Partition function of an Ising ferromagnet on a random cubic graph

Spins σ = ±1 on sites a to n have H = −ΣJσσ′ over 21 bonds.
J = 1: af, am, be, bj, ce, cl, cn, de, fk, gj, hi, hj, in, km, mn
J = 2: ad, dg, fh, gk, il
J = 3: bl
Bound ln Z at kT = 3.

Bounds are rounded outwards (lower ones down, upper ones up), and the gaps between them come from the printed numbers.

As a trial state, keep only the tree ad, be, bl, cl, dg, fh, fk, gk, hi, hj, il, in, km. Correlations multiply along it, with t₁ = tanh(1/3) = 0.3215, t₂ = tanh(2/3) = 0.5828 and t₃ = tanh(1) = 0.7616, so the other bonds' J⟨σσ⟩ are: af via dgk, t₁t₂³; am via dgk, t₁t₂³; bj via lih, t₁²t₂t₃; ce via lb, t₁²t₃; cn via li, t₁²t₂; de via gkfhilb, t₁³t₂⁴t₃; gj via kfh, t₁²t₂²; mn via kfhi, t₁⁴t₂. Gibbs–Bogoliubov adds (t₁²t₂ + t₁²t₃ + t₁²t₂² + t₁²t₂t₃ + 2t₁t₂³ + t₁⁴t₂ + t₁³t₂⁴t₃)/T to 14 ln 2 + 5 ln cosh(2/3) + 7 ln cosh(1/3) + ln cosh(1), so ln Z ≥ 11.675. Retuning the tree's correlations gives 11.734, with cl moving most, to 0.50.

If a random tree contains each bond with probability ρ, then H is the mean of tree models with couplings J/ρ, and convexity bounds ln Z from above. With the two trees
ad, am, be, bj, bl, cl, de, dg, fh, fk, hj, il, in
ad, af, bl, ce, cn, dg, fh, gj, gk, hi, il, km, mn
equally likely, ln Z ≤ 14 ln 2 + (23/2) ln cosh(2/3) + ln cosh(1) + (1/2) ln cosh(4/3) ≤ 12.878. Weighting all spanning trees by Π|J| makes ρ = |J| times the effective resistance: it runs from about 0.52 on cl to about 0.81 on bl. The unrounded values give 12.945.

Any n sites can hold Σρ ≤ n − 1, and within that limit the best ρ evens out |J|/ρ. Taking the densest part each time, and then contracting it, gives bl, with Σ|J| = 3 for one tree bond; then the rest, with Σ|J| = 25 for twelve tree bonds. So ln Z ≤ 14 ln 2 + ln cosh(1) + 12 ln cosh(25/36) ≤ 12.825, whatever the signs.

Splitting Z by the relative signs of some spins merges them into one, which feels the sum of their fields. Each line bounds one branch's ln Z with its own best ρ, after any constant ΣJσσ′/T among the merged spins.
f = m: field 2a + 2h + 2k + n; 13 ln 2 + ln cosh(1) + 4 ln cosh(5/6) + 7 ln cosh(5/7) ≤ 12.350
f = −m: field 2h − n; 13 ln 2 + ln cosh(1) + 5 ln cosh(2/3) + 6 ln cosh(11/18) ≤ 11.539
f = m = i: field 2a + 3h + 2k + 2l + 2n; 12 ln 2 + 2 ln cosh(1) + 6 ln cosh(5/6) + 3 ln cosh(7/9) ≤ 11.893
f = m = −i: field 2a + h + 2k − 2l; 12 ln 2 + ln cosh(1) + 4 ln cosh(5/6) + 5 ln cosh(2/3) + ln cosh(1/3) ≤ 11.097
f = −m = i: field 3h + 2l; 12 ln 2 + 2 ln cosh(1) + 5 ln cosh(2/3) + 3 ln cosh(5/9) + ln cosh(1/3) ≤ 10.719
f = −m = −i: field h − 2l − 2n; 12 ln 2 + ln cosh(1) + 7 ln cosh(2/3) + 3 ln cosh(5/9) ≤ 10.645
The table sums Z over these branches and those of further splits, giving each its own retuned tree for the lower bound. The spins are picked greedily for the upper bound, in an untimed search. Gaps are relative to ln Z − 14 ln 2, which by enumeration is 2.457.
spins merged | ln Z ≥ | ln Z ≤ | gap | time
fm | 11.799 | 12.718 | 37% | 0.1 s
fmi | 11.890 | 12.610 | 29% | 0.2 s
fmic | 11.960 | 12.581 | 25% | 0.4 s
fmicb | 12.023 | 12.491 | 19% | 0.6 s
fmicbh | 12.051 | 12.384 | 14% | 0.7 s
fmicbhd | 12.119 | 12.351 | 9.4% | 1 s
fmicbhdg | 12.160 | 12.161 | 0.041% | 0.4 s

Of three rings of 4 bonds, none is frustrated; of five rings of 5 bonds, none is frustrated. Enumeration gives the levels −28 (×2), −22 (×10), −20 (×20), −18 (×42), … and ln Z = 12.161. Bethe's choice ρ = 1 gives 11.994, which the bounds already show to be too low. At other temperatures, without branching, ln Z is bounded as follows.
T | tree ≥ | exact | reweighted ≤
12 | 9.82 | 9.86 | 9.92
6 | 10.20 | 10.31 | 10.54
3/2 | 19.47 | 19.54 | 20.11
3/4 | 38.02 | 38.03 | 38.08